A stack of three layers of electrons and holes

Fermions with the Coulomb interaction fill parallel planes, each with density 1/(πr_s²) and a neutralizing background in that plane, with no tunnelling. In Hartree units, we bound the ground-state energy per particle, ε, for d = 8, 15 and 40.

Layer | Height z | Charge | r_s | Flavours | Principal masses
1 | 0 | −1 | 20 | 2 | 1, 4
2 | d | 1 | 30 | 2 | 1, 2
3 | 2d | 1 | 15 | 2 | 0.5, 1

Bounds on ε are rounded outwards (lower ones down, upper ones up). Gaps and the trial's gain come from the printed numbers.

A layer with ν flavours has kinetic energy at least t = 1/(ν m r_s²), and its Fermi sea has the exchange energy −8/(3π√ν r_s), with m the masses' geometric mean and exchange reduced by the ellipse. From above, each layer is independently a sea, a polarized sea or a crystal (a polarized determinant of Gaussians on a triangular lattice). Let x be its share of the particles.

Layer | Share x | t | Exchange | Best state | Kinetic | Potential
1 | 9/29 | 0.000625 | −0.0291 | crystal | 0.00433 | −0.05139
2 | 4/29 | 0.000393 | −0.0199 | crystal | 0.00273 | −0.03470
3 | 16/29 | 0.00314 | −0.0397 | crystal | 0.01154 | −0.06495
So Σxt = 0.00198 and ε ≤ −0.0484.

From below (Onsager, Lieb–Narnhofer), smear each charge of layer i, and its background, over a ball of radius Rᵢ, and let zᵢⱼ be the layers' distances. By Newton's theorem that can only lower repulsion, and leaves attraction alone if Rᵢ + Rⱼ ≤ zᵢⱼ. The smeared energy is positive, once the self-energies 3x/(5R) are added. A sheet's potential is −2πn|z|, so unsmearing the backgrounds costs xᵢ⟨|zᵢⱼ + h − h′| − zᵢⱼ⟩/r_s,j² for each ordered pair of layers, h and h′ being heights in their balls. Within a layer that's 18xR/(35r_s²). For hollow shells 3/5 and 18/35 become 1/2 and 2/3.

d = 8 | 1 | 2 | 3
R | 4.6 | 3.4 | 11.4
R/r_s | 0.23 | 0.11 | 0.76
self-energy | 0.04048 | 0.02434 | 0.02904
own background | 0.00184 | 0.00027 | 0.01438
Opposite charges about touch for 1–2 (4.6 + 3.4 ≤ 8) and 1–3 (4.6 + 11.4 ≤ 16). The overlap 2–3 (3.4 + 11.4 > 8) costs 0.00027. So ε ≥ 0.00198 − 0.09386 − 0.01649 − 0.00027, which certifies −0.1087.

d = 15 | 1 | 2 | 3
R | 8.8 | 6.2 | 16
R/r_s | 0.44 | 0.21 | 1.1
self-energy | 0.02116 | 0.01335 | 0.02069
own background | 0.00351 | 0.00049 | 0.02018
Opposite charges about touch for 1–2 (8.8 + 6.2 ≤ 15). The overlap 2–3 (6.2 + 16 > 15) costs 0.00007. So ε ≥ 0.00198 − 0.05520 − 0.02418 − 0.00007, which certifies −0.0775.

d = 40 | 1 | 2 | 3
R | 19.1 | 20.9 | 16.2
R/r_s | 0.96 | 0.70 | 1.1
self-energy | 0.00975 | 0.00396 | 0.02043
own background | 0.00762 | 0.00165 | 0.02043
Opposite charges about touch for 1–2 (19.1 + 20.9 ≤ 40). No two layers' balls overlap. So ε ≥ 0.00198 − 0.03414 − 0.02970, which certifies −0.0619.

ε ≥ | d = 8 | d = 15 | d = 40
equal shells | −0.1321 (R = 4) | −0.0816 (R = 7.5) | −0.0652 (R = 14.9)
unequal shells | −0.0984 | −0.0746 | −0.0638
unequal balls | −0.1087 | −0.0775 | −0.0619
best gap/0.0504, the trial's gain over Σxt | 99.2% | 52% | 27%